Shooting with a truncated series for a Coulomb-plus-linear potential in three dimensions

(a) A particle in three dimensions has H = −∇² + V with V = r/20 − 2/r (ħ²/2m = 1). E₀ is its lowest energy. Enclose E₀ with a few terms of a Taylor series.
(b) As in (a), with V = r/10 − 2/r.
(c) As in (a), with V = r/2 − 2/r.

Bounds are rounded outwards (lower ones down, upper ones up). Gaps and percentages come from the rounded numbers as printed.

(a) The ground state has no node, so work among radial states. Here ∇²ψ = ψ″ + 2ψ′/r, with weight r².

Solve (H − E)Pφ = 0 by a series P = Σcₙrⁿ with c₀ = 1, and cut it off, leaving (H − E)Pφ = Rφ. If P > 0 and R ≥ 0, Barta's inequality gives E₀ ≥ E. If R ≤ 0 up to a first zero of P, then Pφ cut off there is a trial state, and E₀ ≤ E.

With E = −1 and φ = e^(−r), n(n + 1)cₙ = (2n − 2)cₙ₋₁ + (1/20)cₙ₋₃. So c₁ = 0/2 = 0 and c₂ = 0/6 = 0. Stopping there,
  P = 1 > 0
  R = r/20 ≥ 0
so E₀ ≥ −1.

With E = −9/10 and φ = e^(−r), n(n + 1)cₙ = (2n − 2)cₙ₋₁ − (1/10)cₙ₋₂ + (1/20)cₙ₋₃. So c₁ = 0/2 = 0 and c₂ = (−1/10)/6 = −1/60. Stopping there,
  P(10) = 1 − 5/3 < 0
  −R = r³/1200 − r²/600 + r/60 = (1/1200)r(r − 1)² + 19r/1200 ≥ 0 up to r = 10
so E₀ ≤ −9/10 = −0.9.

So −1.000 ≤ E₀ ≤ −0.900, a gap of 9.3% of the kinetic energy (1.07). Numerically (uncertified) E₀ ≈ −0.9267. On the same scale the lower bound misses it by 6.9%, and the upper by 2.5%.

(b) With E = −9/10 and φ = e^(−r), n(n + 1)cₙ = (2n − 2)cₙ₋₁ − (1/10)cₙ₋₂ + (1/10)cₙ₋₃. So c₁ = 0/2 = 0, c₂ = (−1/10)/6 = −1/60 and c₃ = (−1/15 + 1/10)/12 = 1/360. Stopping there,
  P = r³/360 − r²/60 + 1 = (1/360)r(r − 9)² + (1/30)(r − 27/8)² + 397/640 > 0
  R = r⁴/3600 − 7r³/3600 + 11r²/600 = (1/3600)r²(r − 7/2)² + 43r²/2880 ≥ 0
so E₀ ≥ −9/10 = −0.9.

With E = −4/5 and φ = e^(−r), n(n + 1)cₙ = (2n − 2)cₙ₋₁ − (1/5)cₙ₋₂ + (1/10)cₙ₋₃. So c₁ = 0/2 = 0 and c₂ = (−1/5)/6 = −1/30. Stopping there,
  P(7) = 1 − 49/30 < 0
  −R = r³/300 − r²/150 + r/30 = (1/300)r(r − 1)² + 3r/100 ≥ 0 up to r = 7
so E₀ ≤ −4/5 = −0.8.

So −0.900 ≤ E₀ ≤ −0.800, a gap of 8.8% of the kinetic energy (1.13). Numerically (uncertified) E₀ ≈ −0.8562. On the same scale the lower bound misses it by 3.9%, and the upper by 5.0%.

(c) With E = −1/2 and φ = e^(−r), n(n + 1)cₙ = (2n − 2)cₙ₋₁ − (1/2)cₙ₋₂ + (1/2)cₙ₋₃. So c₁ = 0/2 = 0, c₂ = (−1/2)/6 = −1/12 and c₃ = (−1/3 + 1/2)/12 = 1/72. Stopping there,
  P = r³/72 − r²/12 + 1 = (r − 6)²(r/72 + 1/48) + (1/16)(r − 2)² > 0
  R = r⁴/144 − 7r³/144 + r²/8 = (1/144)r²(r − 7/2)² + 23r²/576 ≥ 0
so E₀ ≥ −1/2 = −0.5.

With E = −1/3 and φ = e^(−3r/2), n(n + 1)cₙ = (3n − 2)cₙ₋₁ − (23/12)cₙ₋₂ + (1/2)cₙ₋₃. So c₁ = 1/2, c₂ = (2 − 23/12)/6 = 1/72 and c₃ = (7/72 − 23/24 + 1/2)/12 = −13/432. Stopping there,
  P(7) = 1 + 7/2 + 49/72 − 4459/432 < 0
  −R = 13r⁴/864 − 335r³/5184 + 67r²/864 = (13/864)r²(r − 9/4)² + r³/324 + 19r²/13824 ≥ 0 up to r = 7
so E₀ ≤ −1/3 < −0.333.

So −0.500 ≤ E₀ ≤ −0.333, a gap of 11% of the kinetic energy (1.52). Numerically (uncertified) E₀ ≈ −0.3528. On the same scale the lower bound misses it by 9.7%, and the upper by 1.3%.